Density-matrix bounds for SO²⁺ as its bond stretches, (8e, 7o)

The bond length is set to r = 1.2, 1.38, 1.7, 2, 2.3, 2.8 and 3.4 Å. At each point H is the Coulomb Hamiltonian of 8 electrons in the 7 natural orbitals of a ¹A₁ CASSCF/def2-SVP solution, with 7 inner orbitals (5 a₁, 1 b₁, 1 b₂) kept full. This finite model is defined by its integrals in double precision, and its lower bounds say nothing about the continuum.

Orbitals at 1.38 Å (C2v labels; main atomic weights):
1 (a₁): σ on S; S 3s 76%, S 3p 10%
2 (a₁): σ; O 2p 65%, S 3p 30%
3 (b₁), 4 (b₂): π; O 2p 64%, S 3p 33%
5 (b₁), 6 (b₂): π*; S 3p 60%, O 2p 33%
7 (a₁): σ*; S 3p 46%, O 2p 19%, non-valence 15%

E(r) is H's lowest singlet eigenvalue, in millihartree (mEh) from −471.047 hartree. The correlation energy will mean its depth below the restricted Hartree–Fock solution of H that is reached from Φ, the closed-shell determinant of these orbitals with most weight in that state. How do the lower bounds hold up along this path, and do MP2 or coupled cluster fall below them?

Energy bounds are rounded outwards (lower ones down, upper ones up), and MP2, CCSD and CCSD(T) energies towards E. The bounds' gaps, and the percentages that follow, come from the printed numbers.

⟨H⟩ is linear in the one- and two-electron density matrices (the moments), so its minimum under conditions that every state obeys is a lower bound, here certified in interval arithmetic. The minimizing moments are called the optimum. With annihilators a, occupations n = a†a and their total N, ⟨B†B⟩ ≥ 0 for any linear combination B of monomials aa (D), a†a† (Q) or a†a (G). For aaa (T1) or a†aa (T2), the three-electron terms cancel in ⟨B†B + BB†⟩ ≥ 0. The moments are spin-invariant, and obey the sum rules ⟨X(N − 8)⟩ = ⟨XS_z⟩ = 0 for X = 1 or a†a.

Full CI gives the trial state Ψ (¹A₁), which is numerically exact, so the gaps below are the lower bounds' own slack.
r | natural occupations | weight of Φ | correlation energy | E ≤
1.2 Å | 1.99 1.98 1.95 1.95 0.05 0.05 0.02 | 0.94 | 131 | −76.439
1.38 Å | 1.99 1.97 1.92 1.92 0.09 0.09 0.03 | 0.90 | 176 | −176.753
1.7 Å | 1.99 1.92 1.78 1.78 0.22 0.22 0.08 | 0.77 | 273 | −117.34
2 Å | 1.99 1.83 1.48 1.48 0.52 0.52 0.18 | 0.49 | 395 | −60.10
2.3 Å | 2.00 1.61 1.20 1.20 0.80 0.80 0.39 | 0.24 | 338 | −51.52
2.8 Å | 2.00 1.25 1.05 1.05 0.95 0.95 0.75 | 0.11 | 425 | −72.97
3.4 Å | 2.00 1.08 1.01 1.01 0.99 0.99 0.92 | 0.07 | 519 | −100.56

Lower bounds, with each gap as a share of the correlation energy:
r | DQ | DQG | DQG+T1 | DQG+T1+T2
1.2 Å | −685 (465%) | −83.62 (5.5%) | −80.52 (3.1%) | −77.125 (0.52%)
1.38 Å | −1067 (506%) | −187.50 (6.1%) | −183.88 (4.0%) | −178.278 (0.87%)
1.7 Å | −1592 (540%) | −139.6 (8.2%) | −133.81 (6.0%) | −121.94 (1.7%)
2 Å | −1962 (481%) | −86.8 (6.8%) | −78.79 (4.7%) | −67.82 (2.0%)
2.3 Å | −2242 (648%) | −74.4 (6.8%) | −66.89 (4.5%) | −58.58 (2.1%)
2.8 Å | −2546 (582%) | −83.08 (2.4%) | −79.40 (1.5%) | −76.67 (0.87%)
3.4 Å | −2770 (514%) | −104.15 (0.69%) | −103.58 (0.58%) | −103.02 (0.47%)
mean seconds | 0.03 | 0.05 | 0.1 | 0.5

Next is the DQG optimum, uncertified. An eigenvalue is the least value of a condition's mean square over B with coefficients of norm 1 (– if above −10⁻⁵).
r | DQG gap | largest difference from Ψ's occupations | T1 eigenvalue | T2 eigenvalue | gap closed by T1
1.2 Å | 7.181 | 0.0065 | −0.0049 | −0.0065 | 43%
1.38 Å | 10.747 | 0.014 | −0.0062 | −0.0089 | 34%
1.7 Å | 22.26 | 0.025 | −0.018 | −0.029 | 26%
2 Å | 26.7 | 0.019 | −0.024 | −0.047 | 30%
2.3 Å | 22.88 | 0.058 | −0.042 | −0.068 | 33%
2.8 Å | 10.11 | 0.090 | −0.061 | −0.11 | 36%
3.4 Å | 3.59 | 0.068 | −0.077 | −0.14 | 16%

At 1.38 Å, Ψ has the leading weights |2222000⟩ 0.903, |2211110⟩ 0.023, |2202200⟩ 0.021 (digits are occupations of that point's natural orbitals, in order). The DQG optimum violates T1, for example on orbitals 1 [σ on S], 3, 4 [π] and 5, 6 [π*]. Take B₁ = a₄↑a₃↑a₁↑ and B₂ = a₆↑a₅↑a₁↑ (braces are anticommutators).
rounded mean of | Ψ | DQG
{B₁†, B₁} = n₁↑n₃↑n₄↑ + (1−n₁↑)(1−n₃↑)(1−n₄↑) = 1 − n₁↑ − n₃↑ − n₄↑ + n₁↑n₃↑ + n₁↑n₄↑ + n₃↑n₄↑ | 0.9183 | 0.9091
{B₂†, B₂} = n₁↑n₅↑n₆↑ + (1−n₁↑)(1−n₅↑)(1−n₆↑) | 0.0061 | 0.0007
{B₁†, B₂} = [n₁↑ + (1−n₁↑)]a†₃↑a†₄↑a₆↑a₅↑ = a†₃↑a†₄↑a₆↑a₅↑ | 0.0530 | 0.0533
In the last column the cross term's size exceeds the Cauchy–Schwarz limit √(0.9091×0.0007) = 0.0252. For B = B₁ − 11B₂, ⟨B†B + BB†⟩ = 0.9091 + 121×0.0007 − 22×0.0533 = −0.1788, against 0.4904 in Ψ. Alone, this 2×2 block gives E ≥ −187.41, closing 0.8% of the gap.

That optimum also violates T2, for example on orbitals 2 [σ], 5 [π*] and 7 [σ*]. For B = a†₅↓a₇↑a₂↑, {B†, B} = n₂↑(1−n₅↓)n₇↑ + (1−n₂↑)n₅↓(1−n₇↑) = n₅↓ − n₂↑n₅↓ + n₂↑n₇↑ − n₅↓n₇↑ has the mean 0.0015 in Ψ, but −0.0010 in that optimum. Alone, this inequality gives E ≥ −187.48, closing 0.2% of the gap.

At 2 Å, where the DQG gap is largest in mEh, Ψ has the leading weights |2222000⟩ 0.488, |2202200⟩ 0.114, |2220020⟩ 0.114. The DQG optimum violates T2, for example on orbitals 2 [σ], 3 [π], 5 [π*] and 7 [σ*]. Take B₁ = a†₅↓a₇↑a₃↑ and B₂ = a†₇↓a₇↑a₂↑.
rounded mean of | Ψ | DQG
{B₁†, B₁} = n₃↑(1−n₅↓)n₇↑ + (1−n₃↑)n₅↓(1−n₇↑) = n₅↓ − n₃↑n₅↓ + n₃↑n₇↑ − n₅↓n₇↑ | 0.239 | 0.254
{B₂†, B₂} = n₂↑n₇↑(1−n₇↓) + (1−n₂↑)(1−n₇↑)n₇↓ | 0.035 | 0.006
{B₁†, B₂} = −[n₇↑ + (1−n₇↑)]a†₃↑a†₇↓a₅↓a₂↑ = −a†₃↑a†₇↓a₅↓a₂↑ | −0.069 | −0.065
In the last column the cross term's size exceeds the Cauchy–Schwarz limit √(0.254×0.006) = 0.039. For B = B₁ + 3B₂, ⟨B†B + BB†⟩ = 0.254 + 9×0.006 − 6×0.065 = −0.082, against 0.140 in Ψ. Alone, this 2×2 block gives E ≥ −86.4, closing 1.5% of the gap.

That optimum also violates T1, for example on orbitals 2 [σ], 3 [π], 5 [π*] and 7 [σ*]. Take B₁ = a₇↓a₇↑a₃↑ and B₂ = a₇↑a₅↓a₂↑.
rounded mean of | Ψ | DQG
{B₁†, B₁} = n₃↑n₇↑n₇↓ + (1−n₃↑)(1−n₇↑)(1−n₇↓) = 1 − n₃↑ − n₇↑ − n₇↓ + n₃↑n₇↑ + n₃↑n₇↓ + n₇↑n₇↓ | 0.243 | 0.257
{B₂†, B₂} = n₂↑n₅↓n₇↑ + (1−n₂↑)(1−n₅↓)(1−n₇↑) | 0.027 | 0.008
{B₁†, B₂} = −[n₇↑ + (1−n₇↑)]a†₃↑a†₇↓a₅↓a₂↑ = −a†₃↑a†₇↓a₅↓a₂↑ | −0.069 | −0.065
In the last column the cross term's size exceeds the Cauchy–Schwarz limit √(0.257×0.008) = 0.045. For B = B₁ + 3B₂, ⟨B†B + BB†⟩ = 0.257 + 9×0.008 − 6×0.065 = −0.061, against 0.072 in Ψ. Alone, this 2×2 block gives E ≥ −86.6, closing 0.7% of the gap.

At 3.4 Å, Ψ has the leading weights |2211110⟩ 0.094, |2112101⟩ 0.084, |2121011⟩ 0.084. The DQG optimum violates T2, for example on orbitals 2 [σ], 3 [π], 5 [π*] and 7 [σ*]. Take B₁ = a†₇↓a₅↑a₂↓ and B₂ = a†₇↓a₇↑a₃↓.
rounded mean of | Ψ | DQG
{B₁†, B₁} = n₂↓n₅↑(1−n₇↓) + (1−n₂↓)(1−n₅↑)n₇↓ = n₇↓ + n₂↓n₅↑ − n₂↓n₇↓ − n₅↑n₇↓ | 0.389 | 0.467
{B₂†, B₂} = n₃↓n₇↑(1−n₇↓) + (1−n₃↓)(1−n₇↑)n₇↓ | 0.219 | 0.024
{B₁†, B₂} = [(1−n₇↓) + n₇↓]a†₂↓a†₅↑a₇↑a₃↓ = a†₂↓a†₅↑a₇↑a₃↓ | 0.221 | 0.182
In the last column the cross term's size exceeds the Cauchy–Schwarz limit √(0.467×0.024) = 0.106. For B = B₁ − 2B₂, ⟨B†B + BB†⟩ = 0.467 + 4×0.024 − 4×0.182 = −0.165, against 0.381 in Ψ. Alone, this 2×2 block, the better of two tried, gives E ≥ −104.10, closing 1.4% of the gap.

MP2, CCSD (iterated from the CISD amplitudes) and CCSD(T) are floating-point values for the same H, on the restricted Hartree–Fock solution that Φ relaxes to. A value below a lower bound is marked with the first rung that shows it. A – means that the method was not run, the reference being too poor, or did not converge. Unmarked values lie above E.
r | HOMO–LUMO gap (hartree) | MP2 | CCSD | CCSD(T)
1.2 Å | 0.98 | −75.15 | −74.4 | −75.32
1.38 Å | 0.76 | −189.1 < DQG | −172.0 | −173.8
1.7 Å | 0.45 | −57.7 | −104.4 | −125.9 < DQG+T1+T2
2 Å | 0.36 | −34.2 | −25.8 | −116.7 < DQG
2.3 Å | 0.38 | 226.6 | – | –
2.8 Å | 0.31 | 265.0 | – | –
3.4 Å | 0.16 | 252.2 | – | –
MP2 is below this H's exact energy at 1.38 Å, by at least −178.278 − (−189.1) = 10.822 mEh (6.1% of the correlation energy). CCSD(T) is below this H's exact energy at 1.7 Å and 2 Å, at 2 Å by at least −67.82 − (−116.7) = 48.88 mEh (12% of the correlation energy).

One point's lower bound and another's upper bound enclose E(3.4 Å) − E(1.38 Å), which the trial energies put at 76.193.
conditions | at least | at most | width over that
DQG | −104.15 − (−176.753) = 72.603 | −100.56 − (−187.50) = 86.94 | 19%
DQG+T1 | −103.58 − (−176.753) = 73.173 | −100.56 − (−183.88) = 83.32 | 13%
DQG+T1+T2 | −103.02 − (−176.753) = 73.733 | −100.56 − (−178.278) = 77.718 | 5.2%
DQG proves that 1.38 Å is the lowest of these points in this orbital space, whereas DQ cannot rule out 1.2 Å, 1.7 Å, 2 Å, 2.3 Å, 2.8 Å or 3.4 Å.